Sums of squares for a spin-½ chain with XIX, XXX, XZ and ZX terms

Each site n ∈ ℤ has a spin ½, with Pauli matrices Xₙ, Yₙ, Zₙ, and

H = Σₙ [XₙXₙ₊₂ − 1.5 XₙXₙ₊₁Xₙ₊₂ − XₙZₙ₊₁ − ZₙXₙ₊₁].

Bound the ground-state energy per site, e, by writing H as a constant plus squares.

Bounds are rounded outwards (lower ones down, upper ones up). Gaps come from the printed numbers, unless stated otherwise.

Term by term, e ≥ −4.5. Anticommuting terms do better, with a term shared among its translates where that helps: (X₁X₃ − X₂Z₃)² = 2 and (−1.5X₁X₂X₃ − 0.5Z₁X₂ − 0.5Z₂X₃)² = 2.75, so e ≥ −√2 − √2.75 ≥ −3.073.

A square A†A has a nonnegative mean, and a Pauli string's lies in [−1, 1]. Write ≃ for equality once summed over translates.
A = 1 − X₁Z₂ − Z₂X₃ + X₁X₃ has A†A = 4 − 4X₁Z₂ − 4Z₂X₃ + 4X₁X₃ ≃ 4 − 4X₁Z₂ − 4Z₁X₂ + 4X₁X₃.
The summand of H is then ≃ 0.25 A†A − 1 − 1.5 X₁X₂X₃, so e ≥ −1 − 1.5 = −2.5.

A better choice:
B = 3 − 6X₃ + 4X₁X₂ − 4iX₂Y₃ − 4iY₃X₄ − 5X₂X₃X₄ has B†B = 118 − 36X₃ + 24X₁X₂ − 88X₂Z₃ − 88Z₃X₄ + 92X₂X₄ − 48X₁X₂X₃ − 30X₂X₃X₄ − 40X₁X₃X₄ ≃ 118 − 36X₁ + 24X₁X₂ − 88X₁Z₂ − 88Z₁X₂ + 92X₁X₃ − 78X₁X₂X₃ − 40X₁X₃X₄.
C = 5 − 4X₂ + 5X₃ − 9X₁X₂ − 4X₂X₃ − 9X₂X₃X₄ has C†C = 244 + 72X₁ − 80X₂ + 82X₃ + 72X₄ − 90X₁X₂ − 80X₂X₃ + 72X₃X₄ + 72X₁X₃ − 90X₂X₄ − 90X₁X₂X₃ − 90X₂X₃X₄ + 162X₁X₃X₄ ≃ 244 + 146X₁ − 98X₁X₂ − 18X₁X₃ − 180X₁X₂X₃ + 162X₁X₃X₄.
The summand of H is then ≃ 0.0114 B†B + 0.0028 C†C − 2.0284 + 0.0016 X₁ + 0.0008 X₁X₂ + 0.0032 X₁Z₂ + 0.0032 Z₁X₂ + 0.0016 X₁X₃ − 0.1068 X₁X₂X₃ + 0.0024 X₁X₃X₄, so e ≥ −2.148, after subtracting the sizes of the leftover strings.

Matrix-product states of bond dimension χ give e ≤ −1.9403 (χ = 2) and −1.9406 (χ = 4 to 32). From its unrounded means, the best has ⟨B†B⟩ = 15.1 and ⟨C†C⟩ = 6.5. With their weights these contribute 0.172 + 0.018 = 0.190 to its excess of about 0.207 over −2.148, and the leftover strings the rest. The best product state found has −1.93372, which puts the correlation energy at about 0.00688. Gaps to −1.9406 below are fractions of that.

A semidefinite program finds the best squares built from all strings, of limited length, in a window of sites, with leftover terms of H bounded by their size:

most factors | most sites spanned | window | strings | e ≥ | gap | time
1 | 1 | 4 | 13 | −3.00001 | 154× | 0.02 s
1 | 1 | 12 | 37 | −3.00001 | 154× | 0.03 s
2 | 2 | 4 | 40 | −1.982 | 602% | 0.04 s
2 | 2 | 10 | 112 | −1.960 | 282% | 0.4 s
2 | 3 | 6 | 100 | −1.954 | 195% | 0.3 s
3 | 3 | 4 | 112 | −1.969 | 413% | 0.2 s
3 | 3 | 6 | 208 | −1.953 | 180% | 2 s
2 | 3 | 10 | 184 | −1.9466 | 87% | 3 s

So −1.9466 ≤ e ≤ −1.9406. The lower bound comes from the row (2, 3, 10), by a separate certificate that is not printed. The row (2, 3, 6) falls from −1.954 to −1.956 when the squares may not use XₙXₙ₊₁ anywhere and −1.956 without Xₙ. Dropping XₙXₙ₊₂, XₙYₙ₊₂, YₙXₙ₊₂, XₙZₙ₊₁, ZₙXₙ₊₁ or Yₙ alone widens its unrounded gap by under 5%. Other strings, which it uses no more than these, were not tested.

uncertified mean | best row's optimum | trial state
XₙXₙ₊₂ | −0.289 | −0.296
XₙXₙ₊₁Xₙ₊₂ | 0.935 | 0.946
XₙZₙ₊₁ | 0.128 | 0.113
ZₙXₙ₊₁ | 0.128 | 0.113
Xₙ | −0.351 | −0.350
XₙXₙ₊₁ | −0.294 | −0.299
XₙXₙ₊₂Xₙ₊₃ | −0.309 | −0.314